Exactly solvable pieces for the spin-1/2 Heisenberg model on the diamond-decorated tungsten carbide net, J = (1, −1)

Spins 1/2 sit on the infinite tungsten carbide net with every bond replaced by a bonded pair of sites, each joined to both its ends. Its 3D cell has 14 sites (A1, A2, B1 to B12), and B6(−1,0,−1) is B6 shifted by (−1,0,−1) cells. Each cell's 30 bonds form two symmetry classes:
class 1, J₁ = 1: A1–B1, A1–B2, A1–B3, A1–B4, A1–B5, A1–B6(−1,0,−1), A1–B7, A1–B8(−1,0,−1), A1–B9, A1–B10, A1–B11, A1–B12, A2–B1(0,−1,0), A2–B2, A2–B3, A2–B4(1,0,0), A2–B5(0,−1,0), A2–B6, A2–B7(0,−1,1), A2–B8, A2–B9(0,−1,1), A2–B10(0,0,1), A2–B11(1,0,0), A2–B12(0,0,1) (making a connected net)
class 2, J₂ = −1: B1–B5, B2–B3, B4–B11, B6–B8, B7–B9, B10–B12 (making dimers)
H = Σ J Sᵢ·Sⱼ counts each bond once, with ħ = 1. Bound the ground-state energy per site, e.

Decimal bounds are rounded outwards (lower ones down, upper ones up). Gaps and percentages come from the printed numbers.

Let cₖ be the mean of ⟨S·S⟩ over class k. The classes have 12/7 and 3/7 bonds per site, so e = (12/7)c₁ − (3/7)c₂. An operator inequality on a small piece, averaged over its symmetry copies, constrains c₁ and c₂ in any state. Minimizing e under such constraints gives a lower bound. A piece's sites are numbered as listed, and a sum of spins shares its letter with its quantum number.

Single bonds allow −3/4 ≤ c₁, c₂ ≤ 1/4, so e ≥ −39/28, with the optimum c = (−3/4, 1/4).

Stars.
(a) On the twelve-arm star {A1, B1, B2, B3, B4, B5, B7, B9, B10, B11, B12, B6(−1,0,−1), B8(−1,0,−1)}, K = S₂+…+S₁₃ and T = S₁+K give S₁·K = (1/2)T(T+1) − (1/2)K(K+1) − 3/8, with minimum −7/2 at (K, T) = (6, 11/2) (next −3 at (5, 9/2), then −5/2 at (4, 7/2)). Its twelve bonds of class 1 give 12c₁ ≥ −7/2, which the last optimum's −9 violates.
By c₂ ≤ 1/4 and (a), e = (3/7)(−c₂) + (1/7)(12c₁) ≥ −3/28 − 1/2 = −17/28, now at c = (−7/24, 1/4).

Simplices.
(b) On the triangle {A1, B1, B5}, T = S₁+S₂+S₃ gives S₁·S₂ + S₁·S₃ + S₂·S₃ = (1/2)T(T+1) − 9/8, with minimum −3/4 at T = 1/2 (next 3/4 at 3/2). Its bonds 1–2, 1–3 (class 1) and 2–3 (class 2) give 2c₁ + c₂ ≥ −3/4, which the last optimum's −1/3 satisfies.
They gain nothing, as c = (−7/24, 1/4) still satisfies the one inequality kept for these pieces.

Complete multipartite pieces.
(c) On the square {A1, A2, B2, B3} (opposite corners first), K = S₁+S₂, L = S₃+S₄ and T = K+L give K·L = (1/2)T(T+1) − (1/2)L(L+1) − (1/2)K(K+1), with minimum −2 at (K, L, T) = (1, 1, 0) (next −1 at (1, 1, 1)). Its four bonds of class 1 give 4c₁ ≥ −2, which the last optimum's −7/6 satisfies.
They gain nothing, as c = (−7/24, 1/4) still satisfies the one inequality kept for these pieces.

Pieces with weighted inner bonds gain nothing, as c = (−7/24, 1/4) still satisfies all 12 inequalities kept for these pieces, which aren't listed here.

Trial states give upper bounds.
Put B1, B2, B3, B4, B5, B6, B7, B8, B9, B10, B11 and B12 down and A1 and A2 up in every cell. Then 24 of 24 and 0 of 6 bonds are antiparallel, so c = (−1/4, 1/4) and e ≤ −15/28 < −0.5357.
On each antiparallel bond, with i up and j down, now apply exp(−2iθ SˣᵢSʸⱼ), and write s = sin θ, u = cos θ. These gates commute, and a partner of spin S shortens a site's mean spin by u^(2S). Summing 2S over a site's partners gives m = 12 (A1, A2) and 2 (B1, B2, B3, B4, B5, B6, B7, B8, B9, B10, B11, B12). With g = uᵐ⁻¹, a gated bond's ⟨S·S⟩ is multiplied by gᵢgⱼ + s(gᵢ + gⱼ), and any other's by u^(2S) for each partner that its ends don't share:
  c₁ = −(1/4)u¹² − (1/4)su − (1/4)su¹¹
  c₂ = 1/4
At s = 0.15, c ≈ (−0.288256, 0.25) and e ≤ −0.6012.

Each row keeps the pieces above it, except in the last column. Gaps run from the exact fractions above to the −0.6012 of the gated state, relative to its magnitude.
pieces added | inequalities kept for these pieces (the strongest for each left side) | e ≥ | gap | e ≥ from these and single bonds
single bonds | 4 | −1.3929 | 132% | −1.3929
stars | 3 | −0.6072 | 0.99% | −0.6072
simplices | 1 | −0.6072 | 0.99% | −0.9643
complete multipartite pieces | 1 | −0.6072 | 0.99% | −0.9643
pieces with weighted inner bonds | 12 | −0.6072 | 0.99% | −0.7500
The last column also rests on:
  8c₁ + c₂ ≥ −11/4, from weights 2 (1–2, 1–3, 1–4, 1–5) and 1 (4–5) on the 5-site piece {A1, B1, B4, B2, B3}
  for simplices, e = (9/7)(−c₂) + (6/7)(2c₁ + c₂) ≥ −9/28 − 9/14 = −27/28
  for complete multipartite pieces, e = (3/7)(−c₂) + (3/7)(4c₁) ≥ −3/28 − 6/7 = −27/28
  for pieces with weighted inner bonds, e = (9/14)(−c₂) + (3/14)(8c₁ + c₂) ≥ −9/56 − 33/56 = −3/4
Of the inequalities kept in all rows together, 13 aren't printed above, as no bound in the table needs them.

So −0.6072 ≤ e ≤ −0.6012. The gated state leaves slack 0 in c₂ ≤ 1/4 and 0.0409 in (a). Multiplied by 3/7 and 1/7, that is 0% and 97% of the gap of 0.0060 (97% in all, owing to rounding). With e ≤ −0.6012, single bonds and the lettered inequalities force −0.292 ≤ c₁ ≤ −0.288; c₂ ≥ 0.236. Separable pairs have c₁ ≥ −1/4, so there are entangled bonds in class 1.